A ring of 24 squares around 1/10 of a flux quantum

· · A B C D E ·
F · G ○ ○ ○ H I
J K L M ○ ○ N O
P Q R S T U V ·
· W X · · · · ·

A flux f = 1/10 threads the hole ○, and the lettered unit squares are field-free, with Neumann walls. Bound the lowest eigenvalue λ₁ of the continuum magnetic Laplacian.

Bounds, including those on the difference between two levels, are rounded outwards (lower ones down, upper ones up). Gaps and that difference come from the printed bounds.

For an upper bound, let ψ have constant modulus, and let its phase change only across the strips from the hole to the outside: B, C, D, G, T and U of length 1; HI, MS and NO of length 2; JKLM of length 4. They cross at right angles in M, and add like resistors, to Σ1/length = 31/4, so λ₁ ≤ (π/5)²/(24×31/4) ≤ 0.00213.

From below, split ψ into its means on the squares and a remainder, which costs at least π². That gives 1/λ₁ ≤ 1/a + 1/π², where a is the lowest level of the squares' graph Laplacian, with the phase π/5 on ST. Less 0.00129, that matrix has these Gaussian pivots:

square | neighbours | diagonal | pivot
A | B G | 1.99871 | 1.999
B | A C | 1.99871 | 1.498
C | B D | 1.99871 | 1.331
D | C E | 1.99871 | 1.248
E | D H | 1.99871 | 1.197
F | J | 0.99871 | 0.999
G | A L | 1.99871 | 1.163
H | E I N | 2.99871 | 2.139
I | H O | 1.99871 | 1.531
J | F K P | 2.99871 | 1.997
K | J L Q | 2.99871 | 2.498
L | G K M R | 3.99871 | 2.726
M | L S | 1.99871 | 1.632
N | H O V | 2.99871 | 2.385
O | I N | 1.99871 | 0.628
P | J Q | 1.99871 | 1.380
Q | K P R W | 3.99871 | 2.417
R | L Q S X | 3.99871 | 2.881
S | M R T | 2.99871 | 1.792
T | S U | 1.99871 | 1.441
U | T V | 1.99871 | 1.305
V | N U | 1.99871 | 0.301
W | Q X | 1.99871 | 1.367
X | R W | 1.99871 | 2.7×10⁻⁵

All 24 are positive, so a > 0.00129 and λ₁ ≥ 0.00128. On Crouzeix–Raviart triangles of diameter h:

h | edges | Liu's bound | linear Ritz | gap/Ritz | time
1 | 163 | 0.00141 | 0.00172 | 18% | 20 ms
1/2 | 614 | 0.00148 | 0.00161 | 8.1% | 50 ms
1/4 | 2380 | 0.001522 | 0.001571 | 3.1% | 0.1 s
1/8 | 9368 | 0.001536 | 0.001556 | 1.3% | 0.5 s

Given Liu's bound on a higher level, Lehmann–Goerisch with quartic elements encloses two.

f | graph bound | given | λ₁ | λ₂ | strips' bound
1/12 | 0.000897 | λ₃ ≥ 0.271 | 0.001075 to 0.001076 | 0.09542 to 0.09543 | π²/6696 ≤ 0.00148
1/10 | 0.00128 | λ₃ ≥ 0.271 | 0.001545 to 0.001546 | 0.09442 to 0.09443 | π²/4650 ≤ 0.00213
1/6 | 0.00354 | λ₃ ≥ 0.273 | 0.004249 to 0.004250 | 0.08890 to 0.08891 | π²/1674 ≤ 0.00590
1/4 | 0.00780 | λ₃ ≥ 0.275 | 0.009341 to 0.009342 | 0.07949 to 0.07950 | π²/744 ≤ 0.0133
1/3 | 0.0132 | λ₃ ≥ 0.276 | 0.01591 to 0.01592 | 0.06885 to 0.06886 | 2π²/837 ≤ 0.0236
5/12 | 0.0190 | λ₃ ≥ 0.278 | 0.02279 to 0.02280 | 0.05913 to 0.05914 | 25π²/6696 ≤ 0.0369
1/2 | 0.0220 | λ₃ ≥ 0.278 | 0.02639 to 0.02640 | 0.05452 to 0.05454 | π²/186 ≤ 0.0531

At f = 1/2 they avoid crossing by 0.0281 to 0.0282, and the lower quartic state has these probabilities, in percent and uncertified:

   ·    ·  3.3  2.0  0.7  0.1 <0.1    ·
 8.1    ·  4.7    ○    ○    ○  0.4  0.5
 7.9  7.2  6.2  5.9    ○    ○  0.9  0.8
 7.8  7.4  6.8  5.8  4.3  2.8  1.7    ·
   ·  7.5  7.2    ·    ·    ·    ·    ·